Magnetization curves of an Ising model on the square lattice, with J₁, J₂, J₃, J₄ and J₆

The infinite square lattice consists of the integer points (x, y), with metric R² = x² + y². Each site has a spin σ = ±1, and H = Σ J σᵢσⱼ, counting each pair once, with couplings labelled by symmetry class.

class | R² | example | pairs per site
1 | 1 | (0,0) to (1,0) | 2
2 | 2 | (0,0) to (1,1) | 2
3 | 4 | (0,0) to (2,0) | 2
4 | 5 | (0,0) to (2,1) | 4
6 | 9 | (0,0) to (3,0) | 2

Bound the least energy per site E₀ at each magnetization M from 0 to 1, for (J₁, J₂, J₃, J₄, J₆) = (−5, 1, 2, 1, −2), (5, 1, −3, 3, 5), (20, 2, 1, 2, 1) and (8, 2, 5, 1, −2).

With spatial averages M = ⟨σ⟩ and C = ⟨σᵢσⱼ⟩, the energy per site is E = 2J₁C₁ + 2J₂C₂ + 2J₃C₃ + 4J₄C₄ + 2J₆C₆. An inequality that holds in every state of a small cluster can be averaged over all the cluster's symmetry images. That makes it a linear constraint on these moments in any configuration, periodic or not. Below, a, b, c, … are the values on a cluster's sites, in order, and brackets give the classes of their pairs. Coexisting domains of two structures attain the chord between their points (M, E). Kanamori's method proves a chord to be E₀ by writing E minus the chord as a sum of nonnegative terms.

For (−5, 1, 2, 1, −2), E = −10C₁ + 2C₂ + 4C₃ + 4C₄ − 4C₆. A search of periodic cells suggests these structures, with moments (M, C₁, C₂, C₃, C₄, C₆):
I: σ = −1 only where y ≡ 0, 1 mod 4 (4-site cell); (0, 1/2, 0, 0, −1/2, 1/2); E = −9
II: σ = −1 only where y ≡ 0 mod 3 (3-site cell); (1/3, 1/3, −1/3, 1/3, −1/3, 1); E = −8
III: σ = +1 everywhere; (1, 1, 1, 1, 1, 1); E = −4

On the right triangle a (0,0), b (1,0), c (0,1) [ab, ac in class 1; bc in 2], ⟨(b+c−a)²⟩ = 3 − 4C₁ + 2C₂ ≥ 1, as the sum is odd, so L₁ = 1 − 2C₁ + C₂ ≥ 0.
On the straight row a (0,0), b (1,0), c (3,0) [ab in 1; bc in 3; ac in 6], (b+c−a)² ≥ 1 gives L₂ = 1 − C₁ + C₃ − C₆ ≥ 0.
On (0,0), (2,1), (1,2) [bc in 2; ab, ac in 4], (a+b+c)² ≥ 1 gives L₃ = 1 + C₂ + 2C₄ ≥ 0.
On a (−1,−1), b (0,0), c (1,0), d (0,1) [bc, bd in 1; ab, cd in 2; ac, ad in 4], ⟨(a−b+c+d−1)²⟩ = 5 − 4M − 4C₁ + 4C₄ ≥ 1, so L₄ = 1 − M − C₁ + C₄ ≥ 0.
Chord I–II is exact, as E − (3M − 9) = (3/2)L₁ + 4L₂ + (1/2)L₃ + 3L₄ ≥ 0.
On (0,0), (1,1) [in class 2], L₅ = ⟨(1−a)(1−b)⟩ = 1 − 2M + C₂ ≥ 0.
Chord II–III is exact, as E − (6M − 10) = L₁ + 4L₂ + 4L₄ + L₅ ≥ 0.

So in a field, with energy E − hM, M = 0 for 0 < h < 3, M = 1/3 for 3 < h < 6 and M = 1 for h > 6. A linear program at fixed M also bounds E₀, starting from the range that the one-site moment leaves each term alone (Fréchet's inequalities). The table gives its bound at the M of I and II as larger clusters are admitted, and the worst gap there, relative to the 9 by which I beats a random arrangement with the same M, which has E = 0.

M | 0 | 1/3 | gap
each term alone (Fréchet) | −24 | −52/3 | 167%
plus L on ≤ 3 sites | −12 | −28/3 | 33%
plus L on ≤ 4 sites | −9 | −8 | 0

For (5, 1, −3, 3, 5), E = 10C₁ + 2C₂ − 6C₃ + 12C₄ + 10C₆. The candidates are:
IV: σ = −1 only where x + y ≡ 0 mod 2 (2-site √2×√2 cell); (0, −1, 1, 1, −1, −1); E = −36
V: σ = −1 only at (0,0), with periods (2,0), (0,2) (4-site 2×2 cell); (1/2, 0, 0, 1, 0, 0); E = −6
III: M = 1, E = 28

On (0,0), (3,0) [in class 6], L₆ = ⟨(1−a)(1−b)⟩ = 1 − 2M + C₆ ≥ 0.
On (0,0), (2,1) [in class 4], L₇ = ⟨(1−a)(1−b)⟩ = 1 − 2M + C₄ ≥ 0.
On (0,0), (1,0) [in class 1], L₈ = ⟨(1−a)(1−b)⟩ = 1 − 2M + C₁ ≥ 0.
On the square a (0,0), b (1,0), c (0,1), d (1,1) [ab, ac, bd, cd in 1; ad, bc in 2], ⟨(a+b+c+d−1)²⟩ = 5 − 8M + 8C₁ + 4C₂ ≥ 1, so L₉ = 1 − 2M + 2C₁ + C₂ ≥ 0.
Chord IV–V is exact, as E − (60M − 36) = 10L₆ + 12L₇ + 6L₈ + 2L₉ + 6(1 − C₃) ≥ 0.
Chord V–III is exact, as E − (68M − 40) = 2L₅ + 10L₆ + 12L₇ + 10L₈ + 6(1 − C₃) ≥ 0.
So M = 0 for 0 < h < 60, M = 1/2 for 60 < h < 68 and M = 1 for h > 68.

For (20, 2, 1, 2, 1), E = 40C₁ + 4C₂ + 2C₃ + 8C₄ + 2C₆. The candidates are:
IV: M = 0, E = −44
VI: σ = −1 only at (0,0), (1,1), (1,3), with periods (2,2), (2,−2) (8-site 2√2×2√2 cell); (1/4, −1/2, 1/2, 1/2, −1/2, −1/2); E = −22
V: M = 1/2, E = 2
VII: σ = −1 only at (0,0), with periods (2,2), (2,−2) (8-site 2√2×2√2 cell); (3/4, 1/2, 1/2, 1/2, 1/2, 1/2); E = 28
III: M = 1, E = 56

On a (−1,0), b (0,0), c (1,0), d (0,2) [ab, bc in 1; ac, bd in 3; ad, cd in 4], ⟨(a+b+c+d−1)²⟩ = 5 − 8M + 4C₁ + 4C₃ + 4C₄ ≥ 1, so L₁₀ = 1 − 2M + C₁ + C₃ + C₄ ≥ 0.
Chord IV–VI is exact, as E − (88M − 44) = 2L₆ + 6L₇ + 30L₈ + 4L₉ + 2L₁₀ ≥ 0.
On a (0,−1), b (1,−1), c (−1,0), d (0,0), e (1,0), f (2,0), g (0,1), k (1,1) [ab, ad, be, cd, de, dg, ef, ek, gk in 1; ac, ae, bd, bf, cg, dk, eg, fk in 2; ag, bk, ce, df in 3; af, ak, bc, bg, ck, fg in 4; cf in 6], ⟨(a+b+c+d+e+f+g+k−3)²⟩ = 17 − 48M + 18C₁ + 16C₂ + 8C₃ + 12C₄ + 2C₆ ≥ 1, so L₁₁ = 8 − 24M + 9C₁ + 8C₂ + 4C₃ + 6C₄ + C₆ ≥ 0.
Chord VI–V is exact, as E − (96M − 46) = (3/2)L₆ + 5L₇ + (71/2)L₈ + (1/2)L₁₁ ≥ 0.
On the sites of L₁₁, ⟨(a+b+c+d+e+f+g+k−5)²⟩ = 33 − 80M + 18C₁ + 16C₂ + 8C₃ + 12C₄ + 2C₆ ≥ 1, so L₁₂ = 16 − 40M + 9C₁ + 8C₂ + 4C₃ + 6C₄ + C₆ ≥ 0.
Chord V–VII is exact, as E − (104M − 50) = (3/2)L₆ + 5L₇ + (71/2)L₈ + (1/2)L₁₂ ≥ 0.
On (0,0), (2,0) [in class 3], L₁₃ = ⟨(1−a)(1−b)⟩ = 1 − 2M + C₃ ≥ 0.
Chord VII–III is exact, as E − (112M − 56) = 4L₅ + 2L₆ + 8L₇ + 40L₈ + 2L₁₃ ≥ 0.
So M = 0 for 0 < h < 88, M = 1/4 for 88 < h < 96, M = 1/2 for 96 < h < 104, M = 3/4 for 104 < h < 112 and M = 1 for h > 112. At M = 0 the linear program's bound, with Fréchet's inequalities always kept, drops from −44 to −312/7 without L₉ and −46 without L₁₀. No other single L matters there.

For (8, 2, 5, 1, −2), E = 16C₁ + 4C₂ + 10C₃ + 4C₄ − 4C₆. The candidates are:
VIII: σ = +1 only at (0,0), (2,0), (1,1), (0,2), with periods (3,0), (0,3) (9-site 3×3 cell); (−1/9, −1/3, 1/9, −1/3, 1/9, 1); E = −106/9
IX: σ = −1 only at (0,0), (2,0), (1,1), (0,2), with periods (3,0), (0,3) (9-site 3×3 cell); (1/9, −1/3, 1/9, −1/3, 1/9, 1); E = −106/9
X: σ = −1 only where x − y ≡ 0 mod 3 (3-site cell); (1/3, −1/3, 1/3, −1/3, 1/3, 1); E = −10
XI: σ = −1 only at (0,0), (2,1), with periods (3,0), (0,3) (9-site 3×3 cell); (5/9, 1/9, 1/3, 1/9, 1/3, 1); E = 14/9
XII: σ = −1 only at (0,0), with periods (3,0), (0,3) (9-site 3×3 cell); (7/9, 5/9, 5/9, 5/9, 5/9, 1); E = 134/9
III: M = 1, E = 30

On (0,0), (3,0), (1,1) [ac in 2; bc in 4; ab in 6], (a−b+c)² ≥ 1 gives L₁₄ = 1 + C₂ − C₄ − C₆ ≥ 0.
On (0,0), (1,0), (2,0) [ab, bc in 1; ac in 3], (a+b+c)² ≥ 1 gives L₁₅ = 1 + 2C₁ + C₃ ≥ 0.
On a (−1,0), b (0,0), c (1,0), d (2,0), e (0,1), f (1,1), g (2,1), k (0,2), l (1,2), m (2,2), add these lines, whose means follow the arrows:
  bc + be + cd + cf + dg + ef + ek + fg + fl + gm + kl + lm → 12C₁
  bf + ce + cg + df + el + fk + fm + gl → 8C₂
  bd + bk + cl + dm + eg + km → 6C₃
  2ak + bg + bl + ck + cm + de + dl + em + gk → 10C₄
  −2ad → −2C₆
  bm − dk → 0, in a further class 5, with R² = 8
Over 2¹⁰ states the least sum is −6, so L₁₆ = 3 + 6C₁ + 4C₂ + 3C₃ + 5C₄ − C₆ ≥ 0.
Chord VIII–IX is exact, as E + 106/9 = (4/3)L₂ + (4/9)L₁₄ + 6L₁₅ + (8/9)L₁₆ + (4/3)(1 − C₆) ≥ 0.
On the sites of L₁₄, (b+c−a)² ≥ 1 gives L₁₇ = 1 − C₂ + C₄ − C₆ ≥ 0.
On a (0,0), b (1,0), c (2,0), d (0,1), e (1,1), f (2,1) [ab, ad, bc, be, cf, de, ef in 1; ae, bd, bf, ce in 2; ac, df in 3; af, cd in 4], ⟨(a+b+c+d+e+f−1)²⟩ = 7 − 12M + 14C₁ + 8C₂ + 4C₃ + 4C₄ ≥ 1, so L₁₈ = 3 − 6M + 7C₁ + 4C₂ + 2C₃ + 2C₄ ≥ 0.
Chord IX–X is exact, as E − (8M − 38/3) = (8/3)L₂ + (14/3)L₁₅ + (4/3)L₁₇ + (4/3)L₁₈ ≥ 0.
On the sites of L₁₈, ⟨(a+b+c+d+e+f−3)²⟩ = 15 − 36M + 14C₁ + 8C₂ + 4C₃ + 4C₄ ≥ 1, so L₁₉ = 7 − 18M + 7C₁ + 4C₂ + 2C₃ + 2C₄ ≥ 0.
Chord X–XI is exact, as E − (52M − 82/3) = (20/3)L₈ + (22/3)L₁₃ + (4/3)L₁₇ + (4/3)L₁₉ + (8/3)(1 − C₆) ≥ 0.
On a (−1,0), b (0,0), c (1,0), d (2,0), e (0,1), f (1,1), g (2,1), k (−1,2), l (0,2), m (1,2), o (2,2), add:
  −2(a + k) − 4(d + o) − 6(b + c + e + f + g + l + m) → −54M
  bc + be + cf + dg + ef + el + fg + fm + go + lm → 10C₁
  ae + bf + ce + cg + df + ek + em + fl + fo + gm → 10C₂
  ac + bd + bl + cm + do + eg + km + lo → 8C₃
  al + bg + bk + bm + cl + co + dm + gl → 8C₄
  −(ad + ko) → −2C₆
Over 2¹¹ states the least sum is −24, so L₂₀ = 12 − 27M + 5C₁ + 5C₂ + 4C₃ + 4C₄ − C₆ ≥ 0.
Chord XI–XII is exact, as E − (60M − 286/9) = (104/9)L₈ + (58/9)L₁₃ + (4/9)L₁₇ + (8/9)L₂₀ + (8/3)(1 − C₆) ≥ 0.
Chord XII–III is exact, as E − (68M − 38) = 4L₅ + 4L₇ + 16L₈ + 10L₁₃ + 4(1 − C₆) ≥ 0.
So M = 1/9 for 0 < h < 8, M = 1/3 for 8 < h < 52, M = 5/9 for 52 < h < 60, M = 7/9 for 60 < h < 68 and M = 1 for h > 68.

The searches whose results were kept took 0.7 s.